Consistent marginals for a spin-½ chain of period two with XIZ, YYX, X and Z terms

Each cell n ∈ ℤ has two spins ½, with Pauli matrices (Xₙ, Yₙ, Zₙ) and (X′ₙ, Y′ₙ, Z′ₙ), and

H = Σₙ [−X′ₙZ′ₙ₊₁ − 0.5 Y′ₙYₙ₊₁X′ₙ₊₁ + X′ₙ + 2 Z′ₙ].

Bound the ground-state energy per cell, e, by requiring a cluster's density matrix to look translation invariant.

Gaps and percentages come from the printed, rounded numbers, unless stated otherwise.

On the consecutive sites 1′, 2, 2′, 3, 3′ (written 1′…3′), sharing each term equally among its copies gives

K = −(1/2) (X′₁Z′₂ + X′₂Z′₃) − (1/4) (Y′₁Y₂X′₂ + Y′₂Y₃X′₃) + (1/3) (X′₁ + X′₂ + X′₃) + (2/3) (Z′₁ + Z′₂ + Z′₃),

whose translates add up to H. The lowest of the 32 levels of K is −2.819692. So e ≥ −2.81970 (bounds are verified and rounded outwards). Averaged over translations, the true state has the same reduced density matrix (marginal) on sites 1′, 2, 2′ and on 2′, 3, 3′, and minimizing ⟨K⟩ under that condition raises the bound to −2.74383. To see what matters, each row below requires one more operator to have the same mean on all its copies in the cluster. Each was picked for its gain and simplicity, from up to 13 tried at that step.

operator | copies' means in the previous optimal density matrix | e ≥ | part of the full gain so far | lost if only this row is dropped (from unrounded values)
Z′ₙ | −0.68, −0.73, −0.92 | −2.77256 | 62% | 37%
X′ₙ | −0.593, −0.536, −0.576 | −2.76041 | 78% | 32%
Y′ₙYₙ₊₁ | −0.21, −0.09 | −2.74767 | 95% | 2%
Z′ₙYₙ₊₁Y′ₙ₊₁ | −0.168, −0.197 | −2.74721 | 96% | 3%
Y′ₙYₙ₊₁X′ₙ₊₁ | 0.178, 0.157 | −2.74665 | 96% | 3%
YₙY′ₙ | 0.122, 0.106 | −2.74557 | 98% | 2%
Y′ₙY′ₙ₊₁ | 0.096, 0.068 | −2.74500 | 98% | 0.8%

The multipliers of these conditions add terms that cancel between translates. Rounded, they give the certificate

K′ = −0.5 X′₁Z′₂ − 0.5 X′₂Z′₃ − 0.08 Y′₁Y₂X′₂ − 0.42 Y′₂Y₃X′₃ − 0.34 X′₁ + 1.35 X′₂ − 0.01 X′₃ + 0.06 Z′₁ + 2.15 Z′₂ − 0.21 Z′₃ − 0.07 Y′₁Y₂ + 0.07 Y′₂Y₃ + 0.22 Z′₁Y₂Y′₂ − 0.22 Z′₂Y₃Y′₃ + 0.14 Y₂Y′₂ − 0.14 Y₃Y′₃ + 0.04 Y′₁Y′₂ − 0.04 Y′₂Y′₃.

The lowest of the 32 levels of K′ is −2.745942. So e ≥ −2.74595. The last row's −2.74500 uses the multipliers before rounding, and the full −2.74383 uses all the conditions, in separate certificates.

Matrix-product states of bond dimension χ give e ≤ −2.7341 (χ = 2), −2.74283 (χ = 4) and −2.74284 (χ = 8 to 32). The best product state found has −2.69495, so the correlation energy is about 0.04789. The table's three lower bounds impose no condition, equal means for the terms of H, and equal marginals. The gap from the third to −2.74284 is given relative to the correlation energy.

best cluster tried of each length | states | no condition | terms of H | marginals | gap | time
1′, 2, 2′ | 8 | −2.946 | −2.816 | −2.816 | 153% | 0.01 s
1…2′ | 16 | −2.946 | −2.816 | −2.816 | 153% | 0.02 s
1′…3′ | 32 | −2.81970 | −2.757 | −2.74383 | 2.1% | 0.02 s
1′…4 | 64 | −2.81970 | −2.757 | −2.74355 | 1.5% | 0.07 s
1′…4′ | 128 | −2.795 | −2.7487 | −2.74306 | 0.46% | 0.3 s
1…4′ | 256 | −2.795 | −2.7487 | −2.74306 | 0.46% | 4 s

Hence −2.74306 ≤ e ≤ −2.74284. The lower bound comes from the marginals on sites 1′…4′, by a separate certificate that is not printed. On sites 1…4′, operators outside H close 96% of the gap left at −2.7487.

uncertified mean | optimum on 5 spins | on 8 | trial state
X′ₙZ′ₙ₊₁ | 0.519 | 0.517 | 0.516
Y′ₙYₙ₊₁X′ₙ₊₁ | 0.158 | 0.158 | 0.157
X′ₙ | −0.571 | −0.571 | −0.571
Z′ₙ | −0.787 | −0.788 | −0.788
Y′ₙYₙ₊₁ | −0.123 | −0.121 | −0.122
Z′ₙYₙ₊₁Y′ₙ₊₁ | −0.161 | −0.164 | −0.165
YₙY′ₙ | 0.115 | 0.121 | 0.122
Y′ₙY′ₙ₊₁ | 0.077 | 0.074 | 0.075

With coefficient g on O = Z′ₙ, equal marginals within sites 1′…4′ and freshly optimized trial states with χ ≤ 16 give:

g | e ≥ | e ≤ | product state | gap | ⟨O⟩ at the optimum | in the trial state
0.5 | −1.70712 | −1.70672 | −1.61738 | 0.45% | −0.564 | −0.564
1 | −2.01392 | −2.01347 | −1.93986 | 0.61% | −0.659 | −0.659
2 | −2.74306 | −2.74284 | −2.69495 | 0.46% | −0.788 | −0.788
3 | −3.572170 | −3.572092 | −3.540147 | 0.24% | −0.863 | −0.863
4 | −4.459470 | −4.459437 | −4.436846 | 0.15% | −0.907 | −0.907